Carrying a lower bound's operators from one geometry to the next: 5 electrons in 4 orbitals of ArO⁺ at 1.26 Å

ArO⁺, with its nuclei 1.26 Å apart along z. We keep 5 electrons in 4 localized ROHF/cc-pVDZ orbitals of the doublet, and freeze the other 20. Filled in the mean field: 1 = σ(Ar–O), 2 = π(Ar–O). Half filled: 3 = π*(Ar–O). Empty: 4 = σ*(Ar–O).

Let a_p and b_p remove an up and a down electron from orbital p, and E_pq = a_p†a_q + b_p†b_q. Then H = Σ h_pq E_pq + ½ Σ (pq|rs) (E_pq E_rs − δ_qr E_ps) is defined by these rounded integrals, with h_pq = h_qp and (pq|rs) = (qp|rs) = (rs|pq). Any others are set to zero. That can drop small repulsion integrals, apart from their mean field, which we add to h. With that and the rounding, this H is only a model of the active space. Energies are in millihartree.
h11 = −4562, h22 = −3253, h33 = −3013, h44 = −2721, h14 = 124, h23 = 217
(11|11) = 938, (11|22) = 582, (11|33) = 635, (11|44) = 730, (22|22) = 580, (22|33) = 472, (22|44) = 528, (33|33) = 685, (33|44) = 585, (44|44) = 652
(12|12) = 55, (13|13) = 35, (14|14) = 162, (23|23) = 104, (24|24) = 32, (34|34) = 33
(11|14) = −79, (11|23) = −81, (22|14) = 46, (22|23) = 43, (33|14) = −129, (33|23) = −123, (44|14) = −67, (44|23) = −50
(12|13) = −27, (12|24) = 22, (12|34) = 28, (13|24) = 11, (13|34) = −29, (14|23) = 94, (24|34) = −2

E₀ is the lowest energy of this finite-basis H for 5 electrons with total spin 1/2. ⟨H⟩ is linear in the moments γ_pq = ⟨E_pq⟩ and Γ(pq|rs) = ⟨E_pq E_rs⟩ − δ_qr γ_ps, the spin-free one- and two-electron reduced density matrices (RDMs). As H is real, we can take the state to be real, with γ_pq = γ_qp and Γ(pq|rs) = Γ(rs|pq) = Γ(qp|sr). Minimizing ⟨H⟩ over all values of the moments that meet a chosen set of necessary conditions is a semidefinite program, and gives a lower bound (the variational 2-RDM method, or bootstrap).

Our operators are the excitations E_pq, the triplet excitations M_pq = √6 b_p†a_q, the singlet pairs S_pq = b_q a_p + b_p a_q, the triplet pairs T_pq = √6 a_q a_p, the hole pairs S† and T†, and c_p = √2 a_p and c†. The square roots only clear fractions. Averaging a state over all directions of its spin leaves γ and Γ unchanged, so we always do so, for trial states too. Then γ and Γ determine the averages of our operators' products. Normal ordering gives
⟨E_pq†E_rs⟩ = δ_pr γ_qs + Γ(qp|rs)
⟨S_pq†S_rs⟩ = Γ(pr|qs) + Γ(ps|qr)
For holes, add 2δ_pq w_rs + 2δ_rs w_pq − δ_ps w_rq − δ_rq w_ps to each Γ(pq|rs), where w = δ − γ.

The N-representability conditions that we impose are:
- Sum rules, two for the number of electrons and one for the total spin: Σ γ_pp = 5, Σ_r Γ(pq|rr) = 4γ_pq and Σ Γ(pq|qp) = −4.
- Box bounds: 0 ≤ γ_pp ≤ 2, 0 ≤ Γ(pp|qq) ≤ 4, and any other γ is within ±1 and Γ within ±2.
- ⟨A†A⟩ ≥ 0 for each single operator A above.
- The square O†O has ⟨O†O⟩ ≥ 0 for every real combination O of the operators in a chosen basis, so that their moment matrix ⟨A†B⟩ is positive semidefinite. It has a block for each type of operator, and the constant 1 counts as type E. Complete blocks give the P (S, T), Q (S†, T†) and G (E, M) conditions.

This H is small enough to diagonalize, so we do that first. To make a trial state, we take the main kets of the exact lowest state, and optimize and round their amplitudes. This trial state, which we don't normalize, gives an upper bound. In its kets, pq creates the singlet pair a_p†b_q† + a_q†b_p†, pp creates a_p†b_p†, and a lone p creates a_p†.
ψ = 100|11 22 3⟩ − 5|22 44 3⟩ + 4|14 33 2⟩ + 3|11 33 2⟩ − 2|11 44 3⟩ − 2|22 34 1⟩ − |14 22 3⟩
Its energy is U ≈ −12848.766, and its correlation energy, counted from its first ket, is 16.8. The orbitals hold 1.99, 2.00, 1.00 and 0.01 electrons. By the gap we mean U minus the lower bound, and by a gain or loss a rise or fall of the lower bound. We also solve with complete blocks beforehand, and use that bound and E₀ to judge our progress and decide when to stop.

We start with these operators in the basis:
Complete blocks: M, S, T, T†
The bound is then −12934.1.

At each step we look for single operators or small groups that would rule out the current minimizer, and shortlist them, mainly by cheap estimates that use ψ. We try each candidate by solving again, and keep the one that raises the bound most per operator. Those that we show or work through are picked afterwards: the winner, and a sample that favours large gains and violations. Choices are made before rounding, and ties or very near ties are broken arbitrarily. Gains, losses and computed bounds follow from the rounded gaps, so a very small gain or loss shows as zero. Moments, matrix entries, weights and other diagnostics are each rounded from unrounded values, so they can disagree in the last digits, or show as zero when small. Numbers are computed in floating point unless they are called proved. Proved bounds are rounded outwards, and the windows between them come from the printed numbers, as do percentages. By the minimizer we mean the optimal moments, taken near their analytic centre if they aren't unique.

The dual solution is a certificate: it writes ⟨H⟩ as the bound plus nonnegative terms, such as weighted squares. A term's slack is its value in ψ, so the slacks add up to the gap and show where the bound, or ψ, falls short. In a tight certificate, an operator's square can therefore have a large weight only if the operator nearly annihilates ψ. A certificate's split into squares isn't unique, so squares that we quote in different places can come from different splits. If a square averages to −v at the minimizer, forcing it up to zero should raise the bound by about kv²/2, where k is its stiffness. A new operator often gains more than that, since it allows other squares too. One extra solve gives the stiffness of every square: 1/k = gᵀ(∇²Φ)⁻¹g, where g is the gradient of that average with respect to the independent moments, and Φ = −μ Σ log det is the interior-point solver's barrier, summed over the blocks and scalar inequalities, at the central path's point with μ = gap/200.

Step 1. The gap is 85.3. We try 22 candidates, and show 7.
Slack in each block or other part of the certificate, leaving out any that rounds to zero: single operators 3, M 75, S 1, T† 6.
Terms with most slack, taking at most one from each block: the square of M23 − 0.69 M14 − 0.6 M32 − 0.4 M44 + … with weight 29 has 33.
(a) The minimizer has Γ(23|23) = −0.39 (0.00 in ψ; coefficient 104 in ⟨H⟩, counting every term with this moment), Γ(22|22) = 1.58 (1.99 in ψ), γ33 = 1.15 (1.00 in ψ), γ22 = 1.79 and Γ(33|33) = 0.33. For O = S22† + S33†,
⟨O†O⟩ = [4 − 4γ22 + 2Γ(22|22)] + [4 − 4γ33 + 2Γ(33|33)] + 4Γ(23|23) = 0.00 + 0.06 − 1.56 = −1.50, against less than 0.01 in ψ.
Adding S22† and S33† would give the enlarged matrix the lowest eigenvalue −0.74, whose eigenvector's square has stiffness 650, which suggests a gain of 178, except that a gain can't exceed the gap. They gain 43.8.
(b) The minimizer has γ23 = −0.20 (−0.03 in ψ; coefficient 434 in ⟨H⟩), Γ(22|33) = 1.93, Γ(23|32) = −0.99 and Γ(23|33) = 0.01. For O = S23† − 0.9 S33†,
⟨O†O⟩ = [2 − γ22 − γ33 + Γ(22|33) + Γ(23|32)] + 0.81[4 − 4γ33 + 2Γ(33|33)] − 1.8[2Γ(23|33) − 2γ23] = 0.00 + 0.05 − 0.76 = −0.71, against less than 0.001 in ψ.
Adding S23† and S33† would give eigenvalue −0.38 and stiffness 480, so we expect 35. They gain 29.2.
(c) The minimizer has Γ(14|23) = −0.34 (−0.08 in ψ; coefficient 188 in ⟨H⟩), γ44 = 0.10, Γ(14|32) = −0.05 and Γ(14|41) = −0.06. For O = E14 + 0.8 E23 + 0.6 E32,
⟨O†O⟩ = [γ44 + Γ(14|41)] + 0.64[γ33 + Γ(23|32)] + 0.36[γ22 + Γ(23|32)] + 1.6Γ(14|32) + 1.2Γ(14|23) + 0.96Γ(23|23) = 0.04 + 0.10 + 0.29 − 0.08 − 0.41 − 0.37 = −0.43, against 0.28 in ψ.
Adding E14, E23 and E32 would give eigenvalue −0.22 and stiffness 1500, so we expect 36. They gain 33.9.
Gains from other candidates: S11† and S44† → 8.0; S12† and S24† → 2.1; S14† and S23† → 3.3; S22† and S23† → 33.4.
We keep S22† and S33†. Since S22† puts an electron into the nearly full π(Ar–O), it nearly annihilates ψ, and its square averages to only 0.0016 there. The new certificate has S22† in the square of S22† + 0.49 S33†, with weight 77.

Step 2. The gap is 41.5. We try 14 candidates, and show 7.
(a) The minimizer has Γ(22|23) = −0.157 (−0.03 in ψ; coefficient 86 in ⟨H⟩), Γ(22|22) = 1.86 (1.99 in ψ), γ22 = 1.927, γ23 = −0.106, γ33 = 1.03, Γ(22|33) = 1.95 and Γ(23|32) = −0.99. For O = S23† + 0.9 S22†,
⟨O†O⟩ = [2 − γ22 − γ33 + Γ(22|33) + Γ(23|32)] + 0.81[4 − 4γ22 + 2Γ(22|22)] + 1.8[2Γ(22|23) − 2γ23] = 0.003 + 0.010 − 0.184 = −0.171, against 0.002 in ψ.
Adding S23† would give eigenvalue −0.12 and stiffness 420, so we expect 3.0. It gains 6.4.
(b) The minimizer has Γ(14|23) = −0.36 (−0.08 in ψ; coefficient 188 in ⟨H⟩), Γ(14|41) = −0.05 (0.00 in ψ; coefficient 162 in ⟨H⟩), γ11 = 1.97, γ44 = 0.08, Γ(14|14) = −0.22 and Γ(14|32) = −0.02. For O = E14 + 0.3 E32 + 0.1 E41,
⟨O†O⟩ = [γ44 + Γ(14|41)] + 0.09[γ22 + Γ(23|32)] + 0.01[γ11 + Γ(14|41)] + 0.6Γ(14|23) + 0.2Γ(14|14) + 0.06Γ(14|32) = 0.030 + 0.084 + 0.019 − 0.216 − 0.044 − 0.001 = −0.128, against 0.054 in ψ.
Adding E14, E32 and E41 would give eigenvalue −0.12 and stiffness 2000, so we expect 14. They gain 23.6.
(c) The minimizer has Γ(13|13) = −0.075 (0.00 in ψ; coefficient 35 in ⟨H⟩), Γ(11|11) = 1.94 (1.99 in ψ), γ11 = 1.969, γ33 = 1.029 and Γ(33|33) = 0.09. For O = S11† + 0.8 S33†,
⟨O†O⟩ = [4 − 4γ11 + 2Γ(11|11)] + 0.64[4 − 4γ33 + 2Γ(33|33)] + 3.2Γ(13|13) = 0.00 + 0.04 − 0.24 = −0.20, against 0.010 in ψ.
Adding S11† would give eigenvalue −0.13 and stiffness 330, so we expect 2.8. It gains 1.8. The new minimizer satisfies this square mainly by moving Γ(13|13) from −0.075 to −0.001.
Gains from other candidates: E12 and E34 → 0.9; E14 and E32 → 14.1; E23 and E41 → 0.3; S14† → 1.2.
We keep E14, E32 and E41. To see why E14 and E41 go together, note that E14|22 44 3⟩ = E41|11 22 3⟩. These kets have amplitudes −5 and 100 in ψ, so they cancel in E14 + 0.05 E41. Its square averages to 0.0064 in ψ, against 0.011 for E14 alone. The new certificate has E41 in the square of E14 + 0.14 E32 + 0.08 E41, with weight 512, and its cross terms with E41 supply 83 of the coefficient 162 of Γ(14|14) in ⟨H⟩.

In tables, O combines the new operators, and perhaps some already in the basis, so that its square has a negative average at the minimizer.

Steps 3 to 6, showing only what we keep:
step | gap | add | O | ⟨O†O⟩ | in ψ | gain
3 | 17.94 | S23† | S23† − 0.8 S33† | −0.25 | <0.001 | 8.49
4 | 9.45 | S11† | S11† + S33† | −0.36 | 0.010 | 3.55
5 | 5.90 | E23 | E14 + 0.8 E23 + 0.1 E32 + 0.1 E41 | −0.023 | 0.0021 | 1.76
6 | 4.14 | S44† | S11† + 0.8 S22† + 0.1 S44† | −0.027 | 0.0046 | 0.74

With 9 operators added, the gap is 3.40. We stop here, and accept this gap against the 1.448 that complete blocks would leave. We try removing each operator in turn, and drop 16 that add little. We keep these, with a gap of 3.57:
Complete blocks: M
Block E: E14, E23, E32, E41
Block S: S33, S44
Block S†: S11†, S22†, S23†, S33†, S44†
Block T†: all but T14† and T23†

The sum-of-squares certificate for the conditions that we chose, rounded to rational numbers and verified in exact arithmetic, proves E₀ ≥ −12852.34. These are some of its main squares:
weight | operator | slack
767 | E14 + 0.19 E23 + 0.09 E32 + 0.06 E41 | 0.27
222 | M14 + 0.15 M22 − 0.08 M44 − 0.06 M23 + … | 1.27
139 | M24 − 0.67 M21 − 0.14 M34 − 0.11 M13 + … | 0.43
61 | M44 − 0.61 M22 + 0.5 M11 + 0.14 M23 + … | 0.54
Note that E14|14 33 2⟩ = −2 E32|11 22 3⟩. These kets have amplitudes 4 and 100 in ψ, so they cancel in E14 + 0.08 E32. Its square averages to 0.0050 in ψ, against 0.011 for E14 alone.
Since M14 puts an electron into the nearly full σ(Ar–O), it nearly annihilates ψ, and its square averages to only 0.016 there.

With the trial state, we have proved −12852.34 ≤ E₀ ≤ −12848.76, a window of 3.58, or 21% of ψ's correlation energy. Our earlier diagonalization gave E₀ ≈ −12848.94, so the lower bound is off by 3.40 and the upper by 0.18.

The next geometry: 5 electrons in 4 orbitals of ArO⁺ at 2.50 Å. The orbitals are now 1 = σ(Ar–O), 2 = p(Ar), 3 = p(O), 4 = σ*(Ar–O). We number each geometry's orbitals to match the last as well as we can, by their names, integrals and mean-field density, and carry each operator over by those numbers. H now has these integrals:
h11 = −2661, h22 = −2619, h33 = −2189, h44 = −2249, h14 = −132, h23 = 9
(11|11) = 533, (11|22) = 491, (11|33) = 293, (11|44) = 345, (22|22) = 601, (22|33) = 205, (22|44) = 258, (33|33) = 891, (33|44) = 700, (44|44) = 690
(12|12) = 31, (13|13) = 5, (14|14) = 99, (24|24) = 5, (34|34) = 38
(11|14) = 84, (11|23) = −7, (22|14) = 110, (22|23) = −15, (33|14) = −167, (33|23) = 21, (44|14) = −139, (44|23) = 13
(12|24) = 12, (12|34) = −2, (13|34) = −13, (14|23) = −9

As before, we first diagonalize H, solve with complete blocks, and make a trial state:
ψ = 50|11 22 3⟩ − 11|14 22 3⟩ − 9|22 44 3⟩ − 7|22 34 1⟩
Its energy is U ≈ −8743.351, and its correlation energy, counted from its first ket, is 21. The orbitals hold 1.87, 2.00, 1.00 and 0.13 electrons.

With the same 31 operators, the bound is −8969.7 and the gap is 226.3. This is what removing some of them would lose, for the last H and for this one:
operator | loss before | loss now
E23 | 1.74 | 0.0
M11 | 9.36 | 209
M21 | 1.58 | 18.1
M23 | 0.99 | 2.1
M41 | 3.84 | 25.5
S23† | 3.66 | 3.3
T24† | 0.34 | 114

Step 1. The gap is 226.3. We try 7 candidates.
Slack by part: single operators 22, M 109, S† 10, T† 85.
(a) The minimizer has Γ(11|11) = 0.89 (1.81 in ψ), γ14 = 0.07 (−0.22 in ψ; coefficient −264 in ⟨H⟩), γ44 = 1.00 (0.13 in ψ), γ11 = 1.41, Γ(11|14) = −0.33, Γ(11|44) = 1.09 and Γ(14|41) = −0.55. For O = S11† + S14†,
⟨O†O⟩ = [4 − 4γ11 + 2Γ(11|11)] + [2 − γ11 − γ44 + Γ(11|44) + Γ(14|41)] + 2[2Γ(11|14) − 2γ14] = 0.14 + 0.13 − 1.60 = −1.33, against less than 0.01 in ψ.
Adding S14† would give eigenvalue −0.70 and stiffness 190, so we expect 47. It gains 54.8.
(b) The minimizer has Γ(14|33) = 0.84 (−0.22 in ψ; coefficient −334 in ⟨H⟩). For A = E33, B = E14 and C = E11,
⟨A†A⟩ = γ33 + Γ(33|33) = 1.57
⟨A†B⟩ = Γ(14|33) = 0.84, ⟨B†B⟩ = γ44 + Γ(14|41) = 0.45
⟨A†C⟩ = Γ(11|33) = 1.94, ⟨B†C⟩ = γ14 + Γ(11|14) = −0.26, ⟨C†C⟩ = γ11 + Γ(11|11) = 2.30
So O = A − 0.9B − 0.7C has ⟨O†O⟩ = −1.5, against 0.07 in ψ.
Adding E11 and E33 would give eigenvalue −1.0 and stiffness 400, so we expect 200. They gain 119.8, and separately they gain 0.0 and 21.3.
Gains from other candidates: E11, E22 and E33 → 127.1; E22 and E33 → 94.3; E33 → 21.3; S13 and S34 → 5.4; T14† and T23† → 0.3.
We keep E11 and E33. Note that E33|11 22 3⟩ = 0.5 E11|11 22 3⟩. So this ket of ψ is annihilated by E33 − 0.5 E11. Its square averages to 0.046 in ψ, against 1.0 for E33 alone. The new certificate has E11 in the square of E14 − 0.96 E33 + 0.47 E41 + 0.45 E11 + …, with weight 89, and its cross terms with E11 supply 118 of the coefficient 168 of Γ(11|14) in ⟨H⟩.

Step 2. The gap is 106.5. We try 13 candidates.
Slack by part: single operators 8, E 33, M 50, S† 14, T† 2.
As a check, we then solve for each operator not yet in block E, with these gains: the constant → 0.7; E12 → 0.0; E13 → 0.0; E21 → 0.0; E22 → 7.3; E24 → 0.0; E31 → 0.0; E34 → 0.0; E42 → 0.0; E43 → 0.0; E44 → 42.7.
And for each not yet in block S: S11 → 0.0; S12 → 0.0; S13 → 0.0; S14 → 7.9; S22 → 0.0; S23 → 0.7; S24 → 0.0; S34 → 0.0.
And for each not yet in block S†: S12† → 0.0; S13† → 0.0; S14† → 15.3; S24† → 0.0; S34† → 0.0.
The best of these is also the best of our candidates. We keep E44, which counts the electrons in σ*(Ar–O). The new certificate has E44 in the square of E14 − 0.99 E33 + 0.73 E11 − 0.52 E44 + 0.48 E41 + …, with weight 92, and its cross terms with E44 supply −46 of the coefficient −264 of γ14 in ⟨H⟩.

Steps 3 to 5, showing only what we keep:
step | gap | add | O | ⟨O†O⟩ | in ψ | gain
3 | 63.8 | 1 | E33 − 0.9 E14 + 0.8 E44 − 0.5 E41 − 1.5 | −0.38 | 0.32 | 21.7
4 | 42.1 | S14† | S11† + 0.8 S14† | −0.48 | 0.013 | 7.6
5 | 34.5 | S12†, S24† | S12† + 0.6 S24† | −0.28 | 0 | 30.7

With 7 operators added, the gap is 3.77. We stop here, and accept this gap against the 1.641 that complete blocks would leave. We try removing each operator in turn, and drop the constant, M12, M21, M22, M34 and M42, which add little. The gap is then 3.88.

The sum-of-squares certificate for the conditions that we chose, rounded to rational numbers and verified in exact arithmetic, proves E₀ ≥ −8747.23. These are some of its main squares:
weight | operator | slack
143 | S11† + 0.81 S14† + 0.07 S44† + … | 0.13
43 | M14 − 0.2 M41 + 0.2 M11 + 0.19 M33 + … | 1.24
30 | S14† − 0.26 S33† − 0.17 S44† + 0.07 S23† | 0.06
29 | E33 − 0.61 E11 − 0.59 E14 + 0.24 E23 + … | 0.44
Note that S11†|22 44 3⟩ = S44†|11 22 3⟩. These kets have amplitudes −9 and 50 in ψ, so they cancel in S11† + 0.18 S44†. Its square averages to 0 in ψ, against 0.12 for S11† alone.

With the trial state, we have proved −8747.23 ≤ E₀ ≤ −8743.35, a window of 3.88, or 18% of ψ's correlation energy. Our earlier diagonalization gave E₀ ≈ −8743.67, so the lower bound is off by 3.56 and the upper by 0.32.

The next geometry: 5 electrons in 4 orbitals of ArO⁺ at 3.00 Å. The orbitals are now 1 = pz(Ar), 2 = py(Ar), 3 = py(O), 4 = pz(O). H now has these integrals:
h11 = −2533, h22 = −2549, h33 = −2014, h44 = −2049, h14 = −121, h23 = 7
(11|11) = 545, (11|22) = 507, (11|33) = 210, (11|44) = 242, (22|22) = 597, (22|33) = 172, (22|44) = 200, (33|33) = 901, (33|44) = 733, (44|44) = 742
(12|12) = 31, (13|13) = 2, (14|14) = 52, (24|24) = 2, (34|34) = 40
(11|14) = 83, (11|23) = −5, (22|14) = 84, (22|23) = −7, (33|14) = −125, (33|23) = 9, (44|14) = −120, (44|23) = 7
(12|24) = 8, (13|34) = −9, (14|23) = −3

As before, we first diagonalize H, solve with complete blocks, and make a trial state:
ψ = 50|11 22 3⟩ − 15|14 22 3⟩ − 9|22 34 1⟩ − 7|22 44 3⟩
Its energy is U ≈ −8318.314, and its correlation energy, counted from its first ket, is 10.3. The orbitals hold 1.85, 2.00, 1.00 and 0.15 electrons.

With the same 32 operators, the bound is −8320.139 and the gap is 1.825. This is what removing some of them would lose, for the last H and for this one:
operator | loss before | loss now
E44 | 0.39 | 0.139
M24 | 8.21 | 0.136
M33 | 26.6 | 22.19
M41 | 4.25 | 1.89
M44 | 0.99 | 0.211
S44 | 12.74 | 19.24
S12† | 283.5 | 236.5
S23† | 18.89 | 5.56
S44† | 20.58 | 9.51
T34† | 1.01 | 0.353

We add nothing here, and accept this gap against the 0.631 that complete blocks would leave. We try removing each operator in turn, and drop E14, E23, E32, E41, M13 and M43, which add little. The gap is then 1.859.

The sum-of-squares certificate for the conditions that we chose, rounded to rational numbers and verified in exact arithmetic, proves E₀ ≥ −8320.173. These are some of its main squares:
weight | operator | slack
208 | S11† + 0.53 S14† + 0.03 S44† + … | 0.01
23 | M14 + 0.33 M11 + 0.24 M33 − 0.19 M41 + … | 0.74
8.3 | E33 − 0.5 E11 − 0.5 E44 | 0.0004
8.1 | S14† − 0.59 S33† − 0.25 S44† | 0.04
Note that M14|22 44 3⟩ = −M41|11 22 3⟩. These kets have amplitudes −7 and 50 in ψ, so they cancel in M14 − 0.14 M41. Its square averages to 0.086 in ψ, against 0.19 for M14 alone.

With the trial state, we have proved −8320.173 ≤ E₀ ≤ −8318.313, a window of 1.860, or 18% of ψ's correlation energy. Our earlier diagonalization gave E₀ ≈ −8318.379, so the lower bound is off by 1.794 and the upper by 0.066.

Here is a summary, with the gap that each H has if we give it the final basis, or complete blocks:
distance in Å | gap at first | added | dropped | kept | gap then | with the final basis | with complete blocks
1.26 | 85.3 | 9 | 16 | 31 | 3.57 | 98.5 | 1.448
2.5 | 226.3 | 7 | 6 | 32 | 3.88 | 12.58 | 1.641
3 | 1.825 | 0 | 6 | 26 | 1.859 | 1.859 | 0.631